Partition function of an Ising spin glass on a 2×6 square grid

Spins σ = ±1 on sites a to l have H = −ΣJσσ′ over 16 bonds.
J = 1: ab, ag, bc, bh, cd, ci, de, ef, ek, fl, gh, kl
J = −1: dj, hi, ij, jk
Bound ln Z at kT = 2.

Bounds are rounded outwards (lower ones down, upper ones up), and the gaps between them come from the printed numbers.

As a trial state, keep only the tree ab, ag, cd, dj, ef, ek, gh, hi, ij, jk, kl. Correlations multiply along it, with t = tanh(1/2) = 0.4621, so the other bonds' J⟨σσ⟩ are: bc via aghijd, −t⁷; bh via ag, t³; ci via dj, t³; de via jk, t³; fl via ek, t³. Gibbs–Bogoliubov adds (4t³ − t⁷)/T to 12 ln 2 + 11 ln cosh(1/2), so ln Z ≥ 9.834. Retuning the tree's correlations gives 9.953, with ek moving most, to 0.73.

If a random tree contains each bond with probability ρ, then H is the mean of tree models with couplings J/ρ, and convexity bounds ln Z from above. With the two trees
ab, ag, bc, cd, de, dj, ef, fl, hi, ij, jk
ag, bc, bh, cd, ci, de, dj, ek, fl, gh, kl
equally likely, ln Z ≤ 12 ln 2 + 5 ln cosh(1) + 6 ln cosh(1/2) ≤ 11.208. Over all 780 spanning trees, ρ is the effective resistance: 451/780 on ci, dj; 153/260 on bh, ek; 37/52 on cd, ij; 139/195 on bc, de, hi, jk; 571/780 on ab, ag, ef, fl, gh, kl. That gives 11.017.

Any n sites can hold Σρ ≤ n − 1, and within that limit the best ρ evens out |J|/ρ. The densest part is the whole graph, with Σ|J| = 16 for eleven tree bonds. So ln Z ≤ 12 ln 2 + 11 ln cosh(8/11) ≤ 11.002, whatever the signs.

Splitting Z by the relative signs of some spins merges them into one, which feels the sum of their fields. Each line bounds one branch's ln Z with its own best ρ, after any constant ΣJσσ′/T among the merged spins.
b = i: field a + 2c − j; 11 ln 2 + ln cosh(1) + 6 ln cosh(3/4) + 3 ln cosh(1/2) ≤ 9.969
b = −i: field a + 2h + j; 11 ln 2 + ln cosh(1) + 2 ln cosh(3/4) + 5 ln cosh(7/10) + 2 ln cosh(1/2) ≤ 9.952
b = i = d: field a + 3c + e − 2j; 10 ln 2 + ln cosh(3/2) + ln cosh(1) + 4 ln cosh(3/4) + 3 ln cosh(1/2) ≤ 9.615
b = i = −d: field a + c − e; 10 ln 2 + 3 ln cosh(2/3) + 6 ln cosh(1/2) ≤ 8.275
b = −i = d: field a + c + e + 2h; 10 ln 2 + ln cosh(1) + 2 ln cosh(3/4) + 3 ln cosh(2/3) + 3 ln cosh(1/2) ≤ 8.865
b = −i = −d: field a − c − e + 2h + 2j; 10 ln 2 + 2 ln cosh(1) + 6 ln cosh(3/4) + ln cosh(1/2) ≤ 9.469
b = i = d = k: field a + 3c + 2e − 3j + l; 9 ln 2 + 2 ln cosh(3/2) + ln cosh(1) + 2 ln cosh(3/4) + 3 ln cosh(1/2) ≤ 9.260
b = i = d = −k: field a + 3c − j − l; 9 ln 2 + ln cosh(3/2) + 7 ln cosh(1/2) ≤ 7.935
b = i = −d = k: field a + c − j + l; 9 ln 2 + 8 ln cosh(1/2) ≤ 7.200
b = i = −d = −k: field a + c − 2e + j − l; 9 ln 2 + ln cosh(1) + 2 ln cosh(3/4) + 5 ln cosh(1/2) ≤ 7.790
b = −i = d = k: field a + c + 2e + 2h − j + l; 9 ln 2 + 2 ln cosh(1) + 4 ln cosh(3/4) + 2 ln cosh(1/2) ≤ 8.380
b = −i = d = −k: field a + c + 2h + j − l; 9 ln 2 + ln cosh(1) + 2 ln cosh(3/4) + 5 ln cosh(1/2) ≤ 7.790
b = −i = −d = k: field a − c + 2h + j + l; 9 ln 2 + ln cosh(1) + 2 ln cosh(3/4) + 5 ln cosh(1/2) ≤ 7.790
b = −i = −d = −k: field a − c − 2e + 2h + 3j − l; 9 ln 2 + ln cosh(3/2) + 2 ln cosh(1) + 4 ln cosh(3/4) + ln cosh(1/2) ≤ 9.115
The table sums Z over these branches and those of further splits, giving each its own retuned tree for the lower bound. The spins are picked greedily for the upper bound, in an untimed search. Gaps are relative to ln Z − 12 ln 2, which by enumeration is 2.050.
spins merged | ln Z ≥ | ln Z ≤ | gap | time
bi | 10.132 | 10.654 | 25% | 0.08 s
bid | 10.201 | 10.570 | 18% | 0.2 s
bidk | 10.280 | 10.473 | 9.4% | 0.2 s
bidkf | 10.332 | 10.411 | 3.9% | 0.2 s
bidkfg | 10.368 | 10.369 | 0.049% | 0.09 s

Of five rings of 4 bonds, bcih is frustrated. Enumeration gives the levels −14 (×4), −12 (×10), −10 (×36), −8 (×116), … and ln Z = 10.368. Bethe's choice ρ = 1 gives 10.240, which the bounds already show to be too low. At other temperatures, without branching, ln Z is bounded as follows.
T | tree ≥ | exact | reweighted ≤
8 | 8.40 | 8.44 | 8.50
4 | 8.67 | 8.82 | 9.03
1 | 15.57 | 15.86 | 17.28
1/2 | 29.38 | 29.43 | 32.73